Gap of an XYZ ferromagnet at its factorizing field on the square bilayer

Spins ½ sit on the square bilayer (each site has 4 in-plane bonds and 1 interlayer bond). H sums a term h over the bonds: P + (3/2)Q on in-plane bonds and 2P + 3Q on interlayer bonds, where P projects on 3|↑↑⟩ − 4|↓↓⟩ and Q on the singlet. Bound the least nonzero level Δ in the limit of large tori.

All bounds are rounded outwards (lower ones down, upper ones up). The percentage width comes from the printed bounds.

In Pauli matrices, h = 5/8 − (123/200)XX′ − (27/200)YY′ − (1/8)ZZ′ − (7/100)(Z + Z′) on in-plane bonds and h = 5/4 − (123/100)XX′ − (27/100)YY′ − (1/4)ZZ′ − (7/50)(Z + Z′) on interlayer bonds. The two uniform products of |↑⟩ ± (√3/2)|↓⟩ have zero energy, and overlap by 1/7 per site.

Upper bounds. Call one ground state's spin 0 and the orthogonal spin 1. Then h on in-plane bonds gives 01 the energy 123/100 and 11 the energy 1/25, with amplitude −27/100 for 01 ↔ 10 and −2√3/25 for 01 ↔ 11; h on interlayer bonds gives 01 the energy 123/50 and 11 the energy 2/25, with amplitude −27/50 for 01 ↔ 10 and −4√3/25 for 01 ↔ 11. Waves of a few flips become orthogonal to both ground states on large tori. One flip spread evenly over all sites costs 4 × 24/25 + 1 × 48/25 = 144/25. The normalized uniform waves of one flip, two on in-plane bonds and two on interlayer bonds have the matrix [[144/25,−4√6/25,−4√6/25], [−4√6/25,617/50,0], [−4√6/25,0,248/25]], whose lowest level gives Δ ≤ 5.701. Bloch waves of all configurations within 1, 2 moves of one flip (7, 39 per cell, 0.03 s) give 5.701, 5.696, and 98.6% of the best one's weight is on single flips. Allowing up to 4 moves gains nothing in the first 4 digits.

Lower bounds come from H² ≥ γH. In H², products of disjoint bonds are ≥ 0, and adjacent ones obey {h,h′} ≥ −c(h + h′), with c set by the worse parity sector of three spins:
in-plane then in-plane, on ↓↑↑, ↑↓↑, ↑↑↓, ↓↓↓: h + h′ = [[111,−75,0,−48], [−75,150,−75,0], [0,−75,111,−48], [−48,0,−48,128]]/100, {h,h′} = [[5400,−8325,7929,−6672], [−8325,11250,−8325,7200], [7929,−8325,5400,−6672], [−6672,7200,−6672,8192]]/10000, c = 0.2278 ≤ 0.228
in-plane then interlayer, on ↓↑↑, ↑↓↑, ↑↑↓, ↓↓↓: h + h′ = [[147,−75,0,−96], [−75,225,−150,0], [0,−150,186,−48], [−96,0,−48,192]]/100, {h,h′} = [[5400,−8325,7929,−6672], [−8325,11250,−8325,7200], [7929,−8325,5400,−6672], [−6672,7200,−6672,8192]]/5000, c = 0.32404 ≤ 0.325
Also h ≤ h² ≤ (3/2)h on in-plane bonds and 2h ≤ h² ≤ 3h on interlayer bonds. So the weakest bonds, the in-plane ones, are left with γ = 1 − 6 × 0.228 − 2 × 0.325 ≈ −1.0, which proves nothing.

Knabe's argument squares the star of bonds at each site, which counts each adjacent pair once and each h² twice. The star of 5 has gap ≥ 1.172. Then the weakest bonds, the interlayer ones, are left with γ = 1.172 + 1.172 − 3 ≈ −0.66, which proves nothing.
The squares of bonds have gap ≥ 1.69 (a root of 1250x³ − 11875x² + 33554x − 28824) or ≥ 2.162 (a root of 1250x⁴ − 22500x³ + 140233x² − 360627x + 324270). Square each instead, correct the count of h², and pay c for the adjacent pairs left over. Then the weakest bonds, the interlayer ones, are left with γ = 4 × 2.162 − 9 ≈ −0.35, which proves nothing.

A semidefinite program instead splits H² − γH, sharing out its nearby products and each P and Q among clusters so that every cluster's operator is ≥ 0:
clusters added | shapes so far | unknown weights | Δ ≥ | seconds
three connected sites | 3 | 8 | fails (≈ −0.54) | 0.02
a site with its neighbours and all their mutual bonds | 4 | 15 | 1.10 | 0.07
loops of 4 sites | 6 | 26 | 3.44 | 0.1
all connected sets of 4 | 16 | 95 | 3.51 | 0.2
all connected sets of 5 | 51 | 533 | 4.32 | 2
two loops with a common bond, up to 7 sites | 55 | 598 | 5.613 | 2
Without the products of disjoint bonds, the last row would give 1.12.

So 5.613 ≤ Δ ≤ 5.696, a width of 1.5% of the upper bound.